Ising model on the cubic lattice of linked octahedra, with J₁, J₂, J₃, J₅ and h

The infinite cubic lattice of linked octahedra consists of the integer points (x, y, z) with exactly two coordinates divisible by 3, with metric R² = x² + y² + z². Each site has a spin σ = ±1, and H = Σ J σᵢσⱼ − Σ h σᵢ, counting each pair once, with couplings labelled by symmetry class.

class | R² | example | pairs per site
1 | 1 | (1,0,0) to (2,0,0) | 1/2
2 | 2 | (1,0,0) to (0,1,0) | 2
3 | 4 | (−1,0,0) to (1,0,0) | 1/2
5 | 8 | (2,0,0) to (0,2,0) | 2

Bound the ground-state energy per site, E₀, for (J₁, J₂, J₃, J₅, h) = (6, 2, 3, 2, 9), (20, 4, 12, −15, 19), (5, 2, 1, −1, 10) and (6, 5, 2, −2, 25).

With spatial averages M = ⟨σ⟩ and C = ⟨σᵢσⱼ⟩, the energy per site is E = (1/2)J₁C₁ + 2J₂C₂ + (1/2)J₃C₃ + 2J₅C₅ − hM. An inequality that holds in every state of a small cluster can be averaged over all the cluster's symmetry images. That makes it a linear constraint on these moments in any configuration, periodic or not. Below, a, b, c, … are the values on a cluster's sites, in order, and brackets give the classes of their pairs. Each step adds a constraint that the last optimum violates, and minimizes E again. The steps were picked from a wider search, with the final certificate known.

For (6, 2, 3, 2, 9), E = −9M + 3C₁ + 4C₂ + (3/2)C₃ + 4C₅. Term by term, E ≥ −43/2 at the moments (M, C₁, C₂, C₃, C₅) = (1, −1, −1, −1, −1).
On the pair a (2,0,0), b (0,2,0) [in class 5], L₁ = ⟨(1−a)(1−b)⟩ = 1 − 2M + C₅ ≥ 0. It was −2 at the last optimum; now linear programming gives E ≥ −27/2 at (1, −1, −1, −1, 1).
On (−1,0,0), (1,0,0) [in class 3], L₂ = ⟨(1−a)(1−b)⟩ = 1 − 2M + C₃ ≥ 0. It was −2; now E ≥ −25/2 at (0, −1, −1, −1, −1).
On the equilateral triangle a (1,0,0), b (0,1,0), c (0,0,1) [all pairs in class 2], ⟨(a+b+c)²⟩ = 3 + 6C₂ ≥ 1, as the sum is odd, so L₃ = 1 + 3C₂ ≥ 0. It was −2; now E ≥ −59/6 at (0, −1, −1/3, −1, −1).
On (2,0,0), (0,2,0), (0,0,2) [all pairs in class 5], (a+b+c)² ≥ 1 gives L₄ = 1 + 3C₅ ≥ 0. It was −2; now E ≥ −55/6 at (1/3, −1, −1/3, −1/3, −1/3).
On (1,0,0), (2,0,0) [in class 1], L₅ = ⟨(1−a)(1−b)⟩ = 1 − 2M + C₁ ≥ 0. It was −2/3; now E ≥ −43/6 at (1/3, −1/3, −1/3, −1/3, −1/3).
On the square a (0,−1,0), b (−1,0,0), c (1,0,0), d (0,1,0) [ab, ac, bd, cd in class 2; ad, bc in 3], ⟨(a+b+c+d−1)²⟩ = 5 − 8M + 8C₂ + 4C₃ ≥ 1, so L₆ = 1 − 2M + 2C₂ + C₃ ≥ 0. It was −2/3; now E ≥ −37/6 at (1/3, −1/3, −1/3, 1/3, −1/3).
On the regular octahedron a (0,0,−1), b (0,−1,0), c (−1,0,0), d (1,0,0), e (0,1,0), f (0,0,1) [ab, ac, ad, ae, bc, bd, bf, ce, cf, de, df, ef in 2; af, be, cd in 3], ⟨(a+b+c+d+e+f−1)²⟩ = 7 − 12M + 24C₂ + 6C₃ ≥ 1, so L₇ = 1 − 2M + 4C₂ + C₃ ≥ 0. It was −2/3; now E ≥ −35/6 at (1/3, −1/3, 0, −1/3, −1/3).
The certificate is E + 35/6 = (1/2)L₂ + (4/3)L₄ + 3L₅ + L₇, in which no term is negative. From above, a search of periodic cells suggests σ = −1 only at (2,0,0), (0,1,0), (0,5,0), (0,0,1), (1,0,3), (0,0,5), with periods (3,0,3), (0,3,3), (3,3,−3) (18-site cell). Per cell 6 of 9, 18 of 36, 6 of 9 and 24 of 36 pairs are antiparallel, which matches the optimum, so E₀ = −35/6.
Relative to the ordering energy (a uniformly random configuration’s energy minus this one’s), 35/6, the gap went 269%, 131%, 114%, 69%, 57%, 23%, 5.7%, 0, and dropping one constraint reopens it to 46% (L₄), 34% (L₅) or 5.7% (L₇). Dropping just L₂ costs nothing. For general couplings the multipliers are (h − J₁ − J₃)/2 on L₁, (J₃ − J₂)/2 on L₂, (J₁ + J₃ + 4J₅ − h)/6 on L₄, J₁/2 on L₅ and J₂/2 on L₇. Varying h alone, the proof holds for 9 ≤ h ≤ 17.

For (20, 4, 12, −15, 19), E = −19M + 10C₁ + 8C₂ + 6C₃ − 30C₅. With L₁ to L₇, E ≥ −46 at (0, −1, 0, −1, 1).
On a (2,0,0), b (0,2,0), c (0,1,0), d (1,0,0) [bc, da in 1; cd in 2; ab in 5], one of a = b, b ≠ c, c ≠ d, d ≠ a must fail. Their failure rates obey (1 − C₅)/2 + 2(1 + C₁)/2 + (1 + C₂)/2 ≥ 1, or L₈ = 2 + 2C₁ + C₂ − C₅ ≥ 0. It was −1; now E ≥ −171/4 at (1/4, −1/2, 0, −1/2, 1).
On a (0,−1,0), b (1,0,0), c (2,0,0), d (0,1,0), e (0,0,2) [bc in 1; ab, bd in 2; ad in 3; ac, ae, be, cd, de in a further class 4, with R² = 5; ce in 5], ⟨(a+b+3c+d−2e−1)²⟩ = 17 − 8M + 6C₁ + 4C₂ + 2C₃ − 12C₅ ≥ 1, so L₉ = 8 − 4M + 3C₁ + 2C₂ + C₃ − 6C₅ ≥ 0. It was −1; now E ≥ −79/2 at (1/2, 0, 0, 0, 1).
On a (0,0,−1), b (0,−1,0), c (−1,0,0), d (1,0,0), e (2,0,0), f (0,1,0), g (0,2,0), k (0,0,1), add these lines, whose means follow the arrows:
  −2(e + g) − 4(a + b + c + d + f + k) → −28M
  6(de + fg) → 12C₁
  2(ab + ac + ad + af + bc + bd + bk + cf + ck + df + dk + fk) → 24C₂
  2(ak + bf + cd) → 6C₃
  −12eg → −12C₅
  2(be + cg) + ae + ag + ek + gk − 4(dg + ef) → 0, in class 4
Over 2⁸ states the least sum is −22, so L₁₀ = 11 − 14M + 6C₁ + 12C₂ + 3C₃ − 6C₅ ≥ 0. It was −2; now E ≥ −118/3 at (0, −1/3, 0, −1, 1).
On a (−2,0,0), b (0,2,0), c (2,0,0), d (1,0,0), e (−1,0,0) [cd, ea in 1; de in 3; ab, bc in 5], one of a = b, b = c, c ≠ d, d ≠ e, e ≠ a must fail. Their failure rates obey 2(1 − C₅)/2 + 2(1 + C₁)/2 + (1 + C₃)/2 ≥ 1, or L₁₁ = 3 + 2C₁ + C₃ − 2C₅ ≥ 0. It was −2/3; now E ≥ −157/4 at (1/4, −1/4, 1/8, −1/2, 1).
The certificate is E + 157/4 = (39/16)L₂ + (23/8)L₉ + (3/16)L₁₀ + (1/8)L₁₁ + (91/8)(1 − C₅). Take σ = −1 only where x + y − z ≡ 1, 5 mod 9 (18-site cell). Per cell 6 of 9, 12 of 36, 6 of 9 and 0 of 36 pairs are antiparallel, and the moments are (1/3, −1/3, 1/3, −1/3, 1), so −157/4 ≤ E₀ ≤ −39. The gap, (3/16)·(4/3) = 1/4, comes from L₁₀ = 4/3. The search did not close it.
Relative to the ordering energy, 39, the gap went 18%, 9.6%, 1.3%, 0.85%, 0.64%, and dropping one constraint widens it to 6.4% (L₂), 2.3% (L₉), 1.3% (L₁₀) or 0.85% (L₁₁). The simpler choice of σ = −1 only where y + z ≡ 0 mod 2 (12-site cell) has moments (0, −1/3, −1/3, 1, 1), so the certificate's nonzero terms are L₂ = 2, L₉ = 4/3, L₁₀ = 2 and L₁₁ = 4/3, and it lies (39/16)·2 + (23/8)·(4/3) + (3/16)·2 + (1/8)·(4/3) = 37/4 above the lower bound.

For (5, 2, 1, −1, 10), E = −10M + (5/2)C₁ + 4C₂ + (1/2)C₃ − 2C₅. With L₁ to L₁₁, E ≥ −9 at (1, 1, 0, 1, 1).
On (1,0,0), (0,1,0) [in class 2], L₁₂ = ⟨(1−a)(1−b)⟩ = 1 − 2M + C₂ ≥ 0. It was −1; now E ≥ −47/7 at (4/7, 1/7, 1/7, 1/7, 1).
On the sites of L₁₀, add:
  −4(e + g) − 8(a + b + c + d + f + k) → −56M
  6(de + fg) → 12C₁
  2(ab + ac + ad + af + bc + bd + bk + cf + ck + df + dk + fk) → 24C₂
  2(ak + bf + cd) → 6C₃
  −10eg → −10C₅
  2(be + cg) + ae + ag + ek + gk − 4(dg + ef) → 0, in class 4
Over 2⁸ states the least sum is −32, so L₁₃ = 16 − 28M + 6C₁ + 12C₂ + 3C₃ − 5C₅ ≥ 0. It was −2; now E ≥ −137/21 at (3/7, −1/7, −2/21, 1, 1).
On (1,0,0), (2,0,0), (0,2,0) [ab in 1; ac in 4; bc in 5], (a+b−c)² ≥ 1 gives 1 + C₁ − C₅ − C₄ ≥ 0. On the tetrahedron a (1,0,0), b (2,0,0), c (0,1,0), d (0,0,1) [ab in 1; ac, ad, cd in 2; bc, bd in 4], ⟨(a+b+c+d−1)²⟩ = 5 − 8M + 2C₁ + 6C₂ + 4C₄ ≥ 1, so 2 − 4M + C₁ + 3C₂ + 2C₄ ≥ 0. Adding these two with weights 2 and 1 cancels C₄ and leaves L₁₄ = 4 − 4M + 3C₁ + 3C₂ − 2C₅ ≥ 0. It was −3/7; now E ≥ −13/2 at (1/2, 0, 0, 1, 1).
The certificate is E + 13/2 = (5/12)L₅ + (23/72)L₁₃ + (1/18)L₁₄ + (11/24)(1 − C₃) + (7/24)(1 − C₅). Take σ = −1 only at (0,0,−1), (3,1,0), (1,3,0), (0,0,1), (2,0,3), (0,2,3), with periods (3,3,3), (3,−3,3), (−3,3,3) (24-site cell). Per cell 6 of 12, 24 of 48, 0 of 12 and 0 of 48 pairs are antiparallel, which matches the optimum, so E₀ = −13/2.
Relative to the ordering energy, 13/2, the gap went 38%, 3.3%, 0.37%, 0, and dropping one constraint reopens it to 7.7% (L₅), 3.3% (L₁₃) or 0.37% (L₁₄). As C₂ = −(5/6)L₅ + (1/36)L₁₃ + (2/9)L₁₄ + (1/12)(1 − C₃) − (7/12)(1 − C₅), any configuration within ε of E₀ has −2ε ≤ C₂ ≤ 4ε.

For (6, 5, 2, −2, 25), E = −25M + 3C₁ + 10C₂ + C₃ − 4C₅. With L₁ to L₁₄, E ≥ −111/7 at (5/7, 3/7, 3/7, 3/7, 1).
The certificate is E + 111/7 = (5/14)L₂ + (12/7)L₅ + (52/7)L₁₂ + (3/14)L₁₃ + (41/14)(1 − C₅). Take σ = −1 only at (1,−3,0), (0,4,0), (0,0,1), (2,0,3), (0,2,3), (0,0,5), with periods (−3,3,3), (6,3,0), (3,0,6) (42-site cell). Per cell 6 of 21, 24 of 84, 6 of 21 and 0 of 84 pairs are antiparallel, which matches the optimum, so E₀ = −111/7.
Relative to the ordering energy, 111/7, dropping one constraint reopens the gap to 3.0% (L₂), 7.2% (L₅), 16% (L₁₂) or 2.7% (L₁₃). For general couplings the multipliers are (4J₃ + 3h − 3J₁ − 12J₂)/14 on L₂, (J₁ − 24J₂ − 6J₃ + 6h)/14 on L₅, (6h − 6J₁ − 10J₂ − 6J₃)/7 on L₁₂, (J₁ + 4J₂ + J₃ − h)/14 on L₁₃ and (5h − 5J₁ − 20J₂ − 5J₃ − 28J₅)/14 on (1 − C₅). Varying h alone, the proof holds for 70/3 ≤ h ≤ 28. Below 70/3 the structure is beaten by σ = −1 only at (0,0,−1), (3,1,0), (1,3,0), (0,0,1), (2,0,3), (0,2,3), with periods (3,3,3), (3,−3,3), (−3,3,3) (24-site cell), with moments (1/2, 0, 0, 1, 1). Above 28 it is beaten by σ = +1 everywhere, with moments (1, 1, 1, 1, 1).

The searches whose results were kept took 2 s.